An electron and a repulsive charge in a hard sphere with a rhombic field and a magnetic field

In atomic units and without spin, H = ½(p + A)² + 1/r + 8(x² − y²), with A = 2(−y, x, 0), in the continuum ball r < 1, with ψ = 0 at its wall. Enclose E, the lowest level with L_z ≡ 0 mod 2 and odd parity in z. Levels are counted within that sector.

Bounds are rounded outwards (lower ones and floors down, upper ones up). Gaps come from the printed numbers.

Split off U = 8(x² − y²) + 2(x² + y²), which is at least −8 in the ball. The rest, including 2L_z, separates, and local energies bound its first levels:
level | orbital (m) | at least | with U = −8
1 | 2p (0) | 11.92 | 3.92
2 | 4f (−2) | 21.92 | 13.92
3 | 4f (0) | 25.92 | 17.92
4 | 4f (2) | 29.92 | 21.92
5 | 3p (0) | 32.17 | 24.17

Try f = r(1 − r)Y(1, 0), where Y(ℓ, m) are normalized spherical harmonics with Condon–Shortley signs.
  (x² − y²)Y(1, 0) = r²[(√70/35)Y(3, 2) + (√70/35)Y(3, −2)], and ⟨r²⟩ = 5/12.
  (x² + y²)Y(1, 0) = r²[(2/5)Y(1, 0) − (2√21/35)Y(3, 0)], and ⟨r²⟩ = 5/12.
With ⟨½p²⟩ = 21/2 and ⟨1/r⟩ = 7/4, E ≤ 10.5 + 1.75 + 1/3 ≤ 12.59, and the variance is 30.91. Temple's bound E ≥ ⟨H⟩ − variance/(ρ − ⟨H⟩) needs a floor ρ under level 2 but above ⟨H⟩, and 13.92 is one.

To raise it, replace U by sU − 8(1 − s), so that every level rises with s. A floor ρ for one level then stays valid at larger s. There, each negative root of (H − ρ)v = μ(H − ρ)²v in a basis gives a floor ρ + 1/μ for one of the levels below (Lehmann). With 280 polynomials, and each s chosen beforehand from their Ritz values:
s | floor used | new floors, from level 1 | seconds, given the matrices
0.2 | 24.17 for level 5 | 5.58, 15.64, 19.62, 23.65 | 0.03
0.6 | 23.65 for level 4 | 8.87, 18.99, 22.99 | 0.02
1 | 22.99 for level 3 | 12.13, 22.25 | 0.02
With ρ = 22.25 as the floor for level 2, the single function f gives E ≥ 12.583 − 30.91/9.667 ≥ 9.3. Two orthogonal functions, each normalized, do better:
function | row of H | row of H² | coefficient
r(1 − r)Y(1, 0) | 12.5833, 2.2851 | 189.245, 208.815 | 15
r(1 − r)(r − 5/8)Y(1, 0) | 2.2851, 35.2664 | 208.815, 1770.034 | −2
That mixture has ⟨H⟩ ≈ 2835.2021/229 ≈ 12.3808, ⟨H²⟩ ≈ 37131.361/229 ≈ 162.146 and variance 8.86, so 11.48 ≤ E ≤ 12.39.

Lehmann's lower bound is Temple's for the best mixture. Here it and Ritz's upper bound use polynomials in r, x, y and z that vanish at the wall, and Δ ≈ 10.1 is the distance to level 2.
degree | functions | Lehmann from 13.92 | Lehmann from 22.25 | Ritz | gap/Δ | seconds, given the matrices
2 | 1 | −11 | 9.3 | 12.6 | 0.33 | 0.004
3 | 2 | 6.6 | 11.53 | 12.36 | 0.082 | 0.005
4 | 6 | 11.51 | 12.083 | 12.157 | 0.0073 | 0.004
5 | 10 | 12.081 | 12.1283 | 12.1362 | 7.8e-4 | 0.005
6 | 19 | 12.120 | 12.13406 | 12.13506 | 9.9e-5 | 0.005
8 | 44 | 12.13470 | 12.1348043 | 12.1348093 | 5.0e-7 | 0.006

The best function has ⟨x² − y²⟩ ≈ −0.0241 (f has 0) and ⟨x² + y²⟩ ≈ 0.153 (f has 0.167), and its largest weights are 0.99217 on Y(1, 0), 0.00588 on Y(3, −2), 0.00187 on Y(3, 2), 5.4e-5 on Y(3, 0) and 1.9e-5 on Y(5, −4) (uncertified).

Scaling the applied fields:
factor | steps in s | level 2's floor before | after | lower | upper
0.1 | 0 | 24.72 | 24.72 | 11.9287 | 11.9288
0.3 | 2 | 22.32 | 24.12 | 11.9458 | 11.9459
0.7 | 2 | 17.52 | 22.12 | 12.0301 | 12.0302
1 | 3 | 13.92 | 22.25 | 12.1348 | 12.1349
1.3 | 4 | 10.32 | 21.35 | 12.2712 | 12.2713